The best order of 6 unequal ions in a linear harmonic trap

6 classical particles move on the x axis: 2 of kind A (charge q = 4, trap energy 0.5x²), 3 of kind B (charge q = 6, trap energy 0.5x²) and 1 of kind C (charge q = 9, trap energy 0.5x²). A pair at distance r adds qq′/r. Find the order in the ground state, and enclose its energy E₀.

Bounds, including the cost of other orders, are rounded outwards (lower ones down, upper ones up), and the closest rival's energy down and its slack up. Percentages come from the printed bounds.

Clusters first. Write each trap energy as kx²/2. The k total 6, so Lagrange's identity bounds the trap energy below by Σ_pairs kk′r²/12, and each pair can be minimized alone.
pair | number | energy | best r | minimum
AA | 1 | (1/12)r² + 16/r | 4.579 | 5.2415
AB | 6 | (1/12)r² + 24/r | 5.241 | 6.8683
AC | 2 | (1/12)r² + 36/r | 6 | 9.0000
BB | 3 | (1/12)r² + 36/r | 6 | 9.0000
BC | 3 | (1/12)r² + 54/r | 6.868 | 11.7933
So E₀ ≥ 126.83. The sum of a triple's three such pair energies has the minimum (certified as below) AAB 20.808 (×3), AAC 25.081 (×1), BAB 24.497 (×6), BAC 29.341 (×6), BBB 30.124 (×1), BBC 35.730 (×3). Each pair lies in 4 triples, and dividing the total by 4 gives E₀ ≥ 136.96. The 15 clusters of 4, divided by 6, give 145.96. The 6 clusters of 5, divided by 4, give 153.60.

In a fixed order each pair energy is convex in x′ − x, so it lies above its tangent at trial positions, a constant force qq′/r². The particles then decouple. With G the net force on one from the others, minimizing kx²/2 − Gx gives E ≥ E_trial − Σ (kx − G)²/(2k) for that whole order. Take BBAABC at −6.3, −3.3, −1, 0.8, 3.1, 6.7. For each later particle, a row gives the distance, the pair energy and the force on that particle.
B₁ | 3, 12, 4 | 5.3, 4.528, 0.854 | 7.1, 3.38, 0.476 | 9.4, 3.83, 0.407 | 13, 4.154, 0.32
B₂ | 2.3, 10.435, 4.537 | 4.1, 5.854, 1.428 | 6.4, 5.625, 0.879 | 10, 5.4, 0.54
A₃ | 1.8, 8.889, 4.938 | 4.1, 5.854, 1.428 | 7.7, 4.675, 0.607
A₄ | 2.3, 10.435, 4.537 | 5.9, 6.102, 1.034
B₅ | 3.6, 15, 4.167
particle | G | kx | slack
B₁ | −6.057 | −6.3 | 0.030
B₂ | −3.384 | −3.3 | 0.0035
A₃ | −1.582 | −1 | 0.17
A₄ | 1.271 | 0.8 | 0.11
B₅ | 3.084 | 3.1 | 0.00013
C₆ | 6.668 | 6.7 | 0.00051
The rows' pair energies sum to 27.892 + 27.314 + 19.418 + 16.537 + 15, and the trap adds 53.360. The minimum for BBAABC is therefore in [159.20, 159.53].

trial for BBAABC | lower | upper | gap/E₀
equal spacing 2.6 from −6.5, matched to the equilibrium | 121 | 165 | 28%
equilibrium rounded to 0.1 | 159.20 | 159.53 | 0.21%
equilibrium rounded to 0.01 | 159.49534 | 159.49609 | 0.00047%
equilibrium rounded to 0.001 | 159.495967 | 159.496000 | 2.1×10⁻⁵%
Measured from the final upper bound, the cluster bounds leave 20%, 14%, 8.5% and 3.7%.

The closest rival, BBABAC, taken at −6.3, −3.4, −1.1, 1, 3.2, 6.6, has the unbalanced forces −0.134, 0.193, −0.39, 0.297, 0.327, −0.292, so it can't go below its energy less its slack, 160.921 − 0.244 = 160.677. Certifying all 30 orders (up to reflection) at their equilibria, in interval arithmetic, took 0.05 s. The table has the lowest 14 and the highest two.
rank | order | spacings | E, at least
1 | BBAABC | 2.94, 2.27, 1.87, 2.28, 3.59 | 159.495996
2 | BBABAC | 2.93, 2.27, 2.15, 2.21, 3.31 | 160.89
3 | BBBAAC | 2.92, 2.55, 2.14, 1.95, 3.30 | 160.97
4 | BABABC | 2.67, 2.18, 2.15, 2.29, 3.58 | 161.14
5 | BAABBC | 2.68, 1.92, 2.13, 2.57, 3.58 | 161.45
6 | BABBAC | 2.67, 2.17, 2.45, 2.21, 3.30 | 162.65
7 | BBAACB | 2.93, 2.27, 1.87, 2.68, 3.27 | 164.92
8 | ABBABC | 2.37, 2.52, 2.15, 2.28, 3.58 | 165.22
9 | ABABBC | 2.38, 2.25, 2.14, 2.57, 3.57 | 165.43
10 | BABACB | 2.67, 2.17, 2.16, 2.69, 3.26 | 166.65
11 | ABBBAC | 2.36, 2.52, 2.45, 2.20, 3.29 | 166.78
12 | BAABCB | 2.67, 1.91, 2.13, 2.99, 3.24 | 167.09
13 | AABBBC | 2.13, 2.13, 2.44, 2.57, 3.56 | 167.45
14 | BACABB | 2.67, 2.50, 2.50, 2.28, 2.92 | 168.63
29 | ABBBCA | 2.34, 2.50, 2.45, 2.97, 2.64 | 176.61
30 | ABBCBA | 2.34, 2.50, 2.82, 2.84, 2.33 | 179.29
The first equilibrium's energy is at most 159.495997. So 159.495996 ≤ E₀ ≤ 159.495997, and the ground state is BBAABC. Any inequivalent order costs at least 1.3 more, about 0.82% of E₀.